Stark shift of thioacetamide at 2 kV/cm

Treat thioacetamide (SMILES CC(N)=S) as a rigid rotor with principal axes a, b and c, ignoring nuclear spin. Its calculated dipole (B3LYP/def2-SVPD) is 4.44 D along the a axis and 1.16 D along the b axis. With no angular momentum about the field, a state is a function of the field's direction n = (x, y, z) in the frame (a, b, c). In GHz, with its rounded rotational constants, a coupling of 0.5034 per D·kV/cm and L = −i n×∇ on the unit sphere,

H = 9.55 L_x² + 4.98 L_y² + 3.34 L_z² − 4.47x − 1.17y.

Bound its lowest eigenvalue E, and how well 2 kV/cm orients the dipole. All claims are about this model, not about experiment.

Bounds, including derived ones and any figure marked "at least", are rounded outwards (lower ones down, upper ones up), and the field term's minimum is rounded down. Gaps and percentages come from the printed bounds.

The field term alone gives E ≥ −4.62059. To use the kinetic energy, take Barta's bound E ≥ min Hψ/ψ with ψ = exp(k·n). The linear part of this local energy is (8.32k_x − 4.47)x + (12.89k_y − 1.17)y, when k_z = 0, and the rest is −9.55(n×k)_x² − 4.98(n×k)_y² − 3.34(n×k)_z². Cancelling the linear part, with k ≈ (0.537, 0.0908, 0), proves E ≥ −1.517. The better choice k = (0.44, 0.08, 0) has

Hψ/ψ ≈ −0.8092x − 0.1388y − 0.0214x² + 0.2351xy − 0.6466y² − 1.0252z².

Add 1.026(x² + y² + z² − 1), which is zero, and complete the squares:

1.005(x + 0.117y − 0.4027)² + 0.3656(y − 0.06031)² + 0.000752z² − 1.1903.

Done in exact fractions, this gives E ≥ −1.191.

From above, k = (0.5, 0.09, 0) has |⟨n⟩| = coth 2|k| − 1/(2|k|) = 0.317457, with |k| = 0.508035, and energy (0.317457/0.508035)(4.16·0.5² + 6.445·0.09² − 4.47·0.5 − 1.17·0.09). Hence E ≤ −0.7798.

For a convergent ladder, keep the spherical harmonics up to J, and within the rest replace the field term by its minimum, about −4.62059. That lowers H and leaves only shell J + 1 coupled; higher shells lie above 3.34(J + 2)(J + 3) − 4.62059. At J = 0 the coupled levels solve E = −4.47²/[3(3.699 − E)] − 1.17²/[3(8.269 − E)], the rest of shell 1 lies at 9.909, and the bound is the least of all these.

J | lower | Ritz (upper) | gap/|E| | time
0 | −1.4 | 0 | 179% | 4 ms
1 | −0.788 | −0.766 | 2.8% | 5 ms
2 | −0.783569 | −0.783487 | 0.010% | 5 ms
3 | −0.78356078 | −0.78356067 | 1.4×10⁻⁵% | 6 ms
4 | −0.78356078 | −0.78356076 | 2.6×10⁻⁶% | 6 ms

So the exponentials miss E by 52% from below and 0.48% from above, and the ladder passes them at J = 1 and J = 2. Second-order perturbation theory, −(4.47²/8.32 + 1.17²/12.89)/3 = −0.8359, is too low by at least 0.052. Harmonic libration about the field, with quanta 5.556 and 6.981, gives half their sum less 4.62059, or 1.6479, too high by at least 2.4. Taken alone, the dipole along a gives [−0.75156, −0.75155] and the dipole along b gives [−0.035332, −0.035331]; their sum is too low by at least 0.0033.

E is concave in the field, and its slope against the relative field is −√(4.47² + 1.17²)⟨cos⟩, for the angle between dipole and field. At 1.98 and 2.02 kV/cm it is at least −0.76886 and −0.79838, against at most −0.78356 midway. So (−0.76886 + 0.78356)/0.01 ≤ √(4.47² + 1.17²)⟨cos⟩ ≤ (−0.78356 + 0.79838)/0.01, and for thioacetamide ⟨cos⟩ lies in [0.3181, 0.3208]. The last Ritz state has ⟨n⟩ = (0.316, 0.055, 0), uncertified, for a dipole along (0.967, 0.253, 0). The next eigenvalue of this H, 8.32 above E without a field, lies in [8.724192, 8.724193] by the last row's matrices, which is 9.50775 to 9.50776 above it.

Gaps and ratios use the printed bounds unless stated. Intermediate decimals and uncertified values are each rounded from full precision, but the libration estimate uses the printed ones. The comparisons with E use the table's best bounds, which are tighter than the worked exponentials'.